A Delsarte–Yudin test of the axes through a Reed–Solomon code of length 8 and dimension 2 over GF(7) as a ground state of exp(−2r²) on ℝP⁴⁷

N = 49 undirected axes in ℝ⁴⁸ act as classical particles. Two at an angle θ have the distance r = sin θ. The energy E sums exp(−2r²) over all 1176 pairs, and E₀ is its minimum. The candidate is the axes through the values of all polynomials of degree below 2 over GF(7) at 7 fixed points, followed by the coefficient of degree 1, with each symbol replaced by a vertex of a regular simplex in ℝ⁶ centred at 0 and the whole vector normalized.

Bounds are rounded outwards (lower ones down, upper ones up).

Words that differ in w places have the inner product 1 − (7/48)w. Any 2 symbols determine a word, so inclusion–exclusion counts its partners as 48 at w = 7. For axes these inner products are squared.

With t = cos²θ, a pair has f(t) = exp(2t − 2). The zonal polynomials of ℝP⁴⁷ are P₁ = (48t − 1)/47, P₂ = (2600t² − 300t + 3)/2303, P₃ = (52416t³ − 14040t² + 780t − 5)/39151, … Decimals are calculated from unrounded values, and then rounded.
t | partners n | f | P₁ | P₂ | P₃
1/2304 | 48 | 0.135452813 | −1/48 | 827/663552 | −0.00011913
So E/N = ½ Σ n f = 3.25086751. The candidate's structure factors S_k = 1 + Σ n P_k are S₁ = 0, S₂ = 14651/13824, S₃ = 0.99428, so it's a 1-design. Any configuration's S_k are sums of squares, and for h = Σ c_k P_k,
2E/N = 49c₀ − h(1) + Σ n (f − h) + Σ_(k≥1) c_k S_k.
A bound needs h ≤ f and c₁, c₂, … ≥ 0.

Equality needs h to touch f at the candidate's value of t, tangentially. That takes degree 1, which the design's strength covers. At t = 1/2304, f = 0.135452813 and f′ = 0.270905626, so the tangent is h = 0.140979099 + 0.265261758 P₁. The slack f − h = (t − 1/2304)² f⁽²⁾(ξ)/2 is nonnegative, like every derivative of f.

Hence E₀/N ≥ (49c₀ − h(1))/2 ≈ (49 × 0.140979099 − 0.40624086)/2. Both slack sums vanish exactly on the candidate, so it is a ground state, and 3.250867 ≤ E₀/N ≤ 3.250868. Newton's products have no negative coefficient on P₁, P₂, …, so the proof works for every f with nonnegative derivatives: the candidate is universally optimal in Cohn and Kumar's sense.